Quantum Max Cut on a graph with 7 vertices and 12 edges

On 7 qubits, hᵢⱼ = (1 − SWAPᵢⱼ)/2 projects on a singlet. Bound the top eigenvalue λ of Σ hᵢⱼ over the 12 edges 1–2, 1–4, 2–3, 2–6, 3–4, 3–5, 3–6, 4–5, 4–6, 5–6, 5–7, 6–7.

Bounds are rounded outwards (lower ones down, upper ones up). Percentages come from the printed bounds, and the share of λ that the matching achieves is rounded down.

Any state's score bounds λ from below. A maximum cut, {1,3,6,7} | {2,4,5}, misses 3–6, 4–5, 6–7, and scores 9/2 as a product state. Singlets on the matching 2–6, 3–4, 5–7 leave 1/4 on the other edges, and score 3 + 9/4 = 5.25.

From above, a star of d edges has Σh ≤ (d+1)/2, so the positive parts of 2⟨h⟩ − 1 form a fractional matching. Its dual, yᵢ + yⱼ ≥ 1 with y = 1/2 on every vertex, gives λ ≤ (12 + 3.5)/2 = 7.75.

Squares of Hermitian operators are nonnegative, and expand by h² = h and {hᵢⱼ, hᵢₖ} = (hᵢⱼ + hᵢₖ − hⱼₖ)/2.
  (3 − 2(h₁₂ + h₁₄))² = 9 − 6(h₁₂ + h₁₄) − 2h₂₄, weight 86
  (5 − 3(h₁₂ + h₂₃) − 2h₂₆)² = 25 − 13.5(h₁₂ + h₂₃) − 10h₂₆ − 4.5h₁₃ − 3(h₁₆ + h₃₆), weight 32
  (2 − (h₂₃ + h₃₄ + h₃₅ + h₃₆))² = 4 − 1.5(h₂₃ + h₃₄ + h₃₅ + h₃₆) − 0.5(h₂₄ + h₂₅ + h₂₆ + h₄₅ + h₄₆ + h₅₆), weight 152
  (6 − 3(h₁₄ + h₄₆) − 2(h₃₄ + h₄₅))² = 36 − 16.5(h₁₄ + h₄₆) − 12(h₃₄ + h₄₅) − 3(h₁₃ + h₁₅ + h₃₆ + h₅₆) − 4.5h₁₆ − 2h₃₅, weight 26
  (10 − 6h₃₅ − 4h₄₅ − 3h₅₆ − 5h₅₇)² = 100 − 48h₃₅ − 36h₄₅ − 28.5h₅₆ − 42.5h₅₇ − 12h₃₄ − 9h₃₆ − 15h₃₇ − 6h₄₆ − 10h₄₇ − 7.5h₆₇, weight 9
  (7 − 3(h₂₆ + h₆₇) − 2h₃₆ − 4h₄₆)² = 49 − 19.5(h₂₆ + h₆₇) − 14h₃₆ − 24h₄₆ − 3(h₂₃ + h₃₇) − 6(h₂₄ + h₄₇) − 4.5h₂₇ − 4h₃₄, weight 16
  (3 − 2(h₂₃ + h₂₆ + h₃₆))² = 9 − 6(h₂₃ + h₂₆ + h₃₆), weight 40
  (3 − 2(h₃₄ + h₃₅ + h₄₅))² = 9 − 6(h₃₄ + h₃₅ + h₄₅), weight 39
  (3 − 2(h₅₆ + h₅₇ + h₆₇))² = 9 − 6(h₅₆ + h₅₇ + h₆₇), weight 94
The weighted sum is ≥ 0, with constant 86×9 + 32×25 + 152×4 + 26×36 + 9×100 + 16×49 + 40×9 + 39×9 + 94×9 = 6359. Dropping non-edges, each coefficient of −h should reach 947:
  1–2: 86×6 + 32×13.5 = 948
  1–4: 86×6 + 26×16.5 = 945, short by 2
  2–3: 32×13.5 + 152×1.5 + 16×3 + 40×6 = 948
  2–6: 32×10 + 152×0.5 + 16×19.5 + 40×6 = 948
  3–4: 152×1.5 + 26×12 + 9×12 + 16×4 + 39×6 = 946, short by 1
  3–5: 152×1.5 + 26×2 + 9×48 + 39×6 = 946, short by 1
  3–6: 32×3 + 152×1.5 + 26×3 + 9×9 + 16×14 + 40×6 = 947
  4–5: 152×0.5 + 26×12 + 9×36 + 39×6 = 946, short by 1
  4–6: 152×0.5 + 26×16.5 + 9×6 + 16×24 = 943, short by 4
  5–6: 152×0.5 + 26×3 + 9×28.5 + 94×6 = 974.5
  5–7: 9×42.5 + 94×6 = 946.5, short by 0.5
  6–7: 9×7.5 + 16×19.5 + 94×6 = 943.5, short by 3.5
Since h ≤ 1, λ ≤ (6359 + 13)/947 < 6.7287.

Diagonalization certifies 6.17604 ≤ λ ≤ 6.17605. Measured from the lower end, the stars are 25% off and these squares 8.9%. At level k of a hierarchy, a semidefinite program finds the best sum of squares of degree-k polynomials in Paulis or swaps:
  Pauli level 1 (21 moments): λ ≤ 8.2390, 33% off
  swap level 1 (126 moments): λ ≤ 6.3459, 2.8% off
  Pauli level 2 (126 moments): λ ≤ 6.2809, 1.7% off
  swap level 2 (231 moments, 2 s): λ ≤ 6.17605, <0.001% off

Uncertified ⟨h⟩ at swap level 1 (in brackets, the top eigenstate): 0.73 (0.74) on 1–2, 0.71 (0.68) on 1–4, 0.55 (0.44) on 2–3, 0.55 (0.70) on 2–6, 0.38 (0.34) on 3–4, 0.67 (0.67) on 3–5, 0.27 (0.16) on 3–6, 0.34 (0.33) on 4–5, 0.69 (0.74) on 4–6, 0.13 (0.23) on 5–6, 0.72 (0.74) on 5–7, 0.61 (0.41) on 6–7. The relaxation puts 7.737 on the 21 pairs within {1…7}, where a total spin ≥ 1/2 allows (7 − 1)(7 + 3)/8 = 7.5. That constraint alone gives 6.2359, closing 65% of the gap.

Total spin 7/2 scores 0. For each lower total spin S, the top eigenvalue, and its bound from swap level 1 with ⟨hS²⟩ = S(S+1)⟨h⟩ imposed:
  S = 5/2, irrep [6,1], dimension 7 − 1 = 6: x/2 ≈ 3.102, where x⁴ − 16x³ + 89x² − 198x + 142 = 0; bound 3.102
  S = 3/2, irrep [5,2], dimension 21 − 7 = 14: 4.997; bound 5.075
  S = 1/2, irrep [4,3], dimension 35 − 21 = 14: 6.176; bound 6.226
Only S = 1/2 has a bound reaching λ.

By the printed squares alone, the matching achieves 5.25/6.7287 ≥ 78.0% of λ.